11 repelling beads joined by 16 springs

Classical beads a to k move in a plane. Each of the springs ab, ah, bc, bj, bk, cd, ci, de, dj, ef, fg, fi, fk, gh, gj, hi has the energy r²/2, and each of the 55 pairs of beads adds −ln r, r being their distance. Springs can cross. Enclose the lowest energy E₀.

Bounds are rounded outwards (lower ones down, upper ones up), the best c down, and energies in other dimensions up. Unless stated otherwise, gaps come from the printed bounds, and shares of the gap are rounded so that they add up.

For any w > 0, −ln r ≥ m(w) − wr²/2 with m = (1 + ln w)/2, and equality at w = 1/r². Giving each pair a weight w leaves Σ m(w) plus a quadratic form in the positions, with the matrix Ω = L − L(w), where L is the springs' graph Laplacian and L(w) that of the weights. So Ω ⪰ 0 proves E₀ ≥ Σ m(w).

Equal weights. The degrees are 2, 4, 3, 3, 2, 4, 3, 3, 3, 3, 2, and det(λ − L) = λ(λ − 2)²(λ − 4)(λ³ − 11λ² + 36λ − 33)(λ⁴ − 13λ³ + 56λ² − 91λ + 48). Its lowest nonzero root, 1.08217, must cover the eigenvalue 11w of L(w), so w = 0.09837 (rounded down) and E₀ ≥ −36.28.

Paths. There are 16, 29, 9, 1 pairs at graph distances D = 1, 2, 3, 4. Try w = c/D². By Cauchy–Schwarz a pair's r² is at most D times the sum of r² along a shortest path, so it loads each spring there by c/D, shared equally among such paths. The loads, divided by c, are
ab ef: 1 + 4/2 + (5/3)/3 + (3/5)/4 = 3.7056
bc bj bk fg fi fk: 1 + 4/2 + (5/3)/3 + (1/5)/4 = 3.6056
ci gj: 1 + 4/2 + (3/2)/3 = 3.5
cd dj gh hi: 1 + 3/2 + (13/6)/3 + (1/5)/4 = 3.2722
ah de: 1 + 3/2 + 1/3 + (2/5)/4 = 2.9333
Loads up to 1 keep Ω ⪰ 0, so c ≈ 0.2699. The unrounded c gives m ≈ −0.1549, −0.8481, −1.2535, −1.5412 and E₀ ≥ −39.90. Testing Ω directly allows c = 0.3854, for −30.10.

Free weights. E is convex in the Gram matrix of the beads, so its minimum in 10 dimensions is easy to find, and its unrounded distances give the best w, here rounded down.
pairs | D | r | w | m | r in 2D
ab ef | 1 | 2.075 | 0.232 | −0.2305 | 2.20
ah de | 1 | 1.653 | 0.366 | −0.0026 | 1.44
bc bj fg fi | 1 | 1.837 | 0.296 | −0.1087 | 1.77–2.64
bk fk | 1 | 1.911 | 0.273 | −0.1491 | 1.69
cd dj gh hi | 1 | 1.822 | 0.301 | −0.1003 | 1.69–1.71
ci gj | 1 | 1.850 | 0.292 | −0.1155 | 1.31–1.42
ac aj eg ei | 2 | 3.335 | 0.0899 | −0.7045 | 3.67–4.01
ag ai ce ej | 2 | 2.870 | 0.121 | −0.5560 | 2.28–2.91
ak ek | 2 | 3.351 | 0.089 | −0.7096 | 3.47
bd fh | 2 | 2.926 | 0.116 | −0.5771 | 3.45
bf | 2 | 2.549 | 0.153 | −0.4387 | 1.48
bg bi cf fj | 2 | 2.340 | 0.182 | −0.3519 | 1.02–2.24
bh df | 2 | 2.451 | 0.166 | −0.3979 | 2.27
ch dg di hj | 2 | 3.040 | 0.108 | −0.6128 | 2.98–3.05
cj gi | 2 | 2.001 | 0.249 | −0.1952 | 1.22
ck gk ik jk | 2 | 2.757 | 0.131 | −0.5163 | 2.64–3.81
ad eh | 3 | 4.696 | 0.0453 | −1.0472 | 5.33
af be | 3 | 3.819 | 0.0685 | −0.8405 | 3.67
cg ij | 3 | 2.725 | 0.134 | −0.5050 | 1.83
dh | 3 | 4.196 | 0.0567 | −0.9350 | 4.54
dk hk | 3 | 3.299 | 0.0918 | −0.6941 | 3.92
ae | 4 | 5.508 | 0.0329 | −1.2071 | 5.81
Ω has the diagonal 0.745, 2.036, 1.096, 1.34, 0.745, 2.036, 1.096, 1.34, 1.096, 1.096, 0.568, and exact elimination finds only the positive pivots 0.745, 1.24, 0.785, 0.819, 0.374, 0.687, 0.03, 0.01, 0.004, 0.003. So E₀ ≥ −25.32. Weights of 14 digits (<0.01 s) give −25.26, and with the best of 150 descents in 2D,
−25.26 ≤ E₀ ≤ −22.07.

Relative to the spring energy, which the virial theorem fixes at 27.5, the gap is 52% with equal weights, 65% with paths, 29% with the best c and 12% with free weights. The relaxed optimum spans 4 dimensions (numerically), with Σx² = 24.0, 6.63, 5.87, 4.00 along its principal axes. The trial has Σx² = 30.1, 12.8. Of the gap, from unrounded values, 8.5% is the quadratic form Ω, and the tangents lose 91.5%, led by the rows of bg (27.1%), cj (11.3%) and bc (10.7%). The best energies found in 1D (−12.46) and in 3D (−24.51) obey the same bound.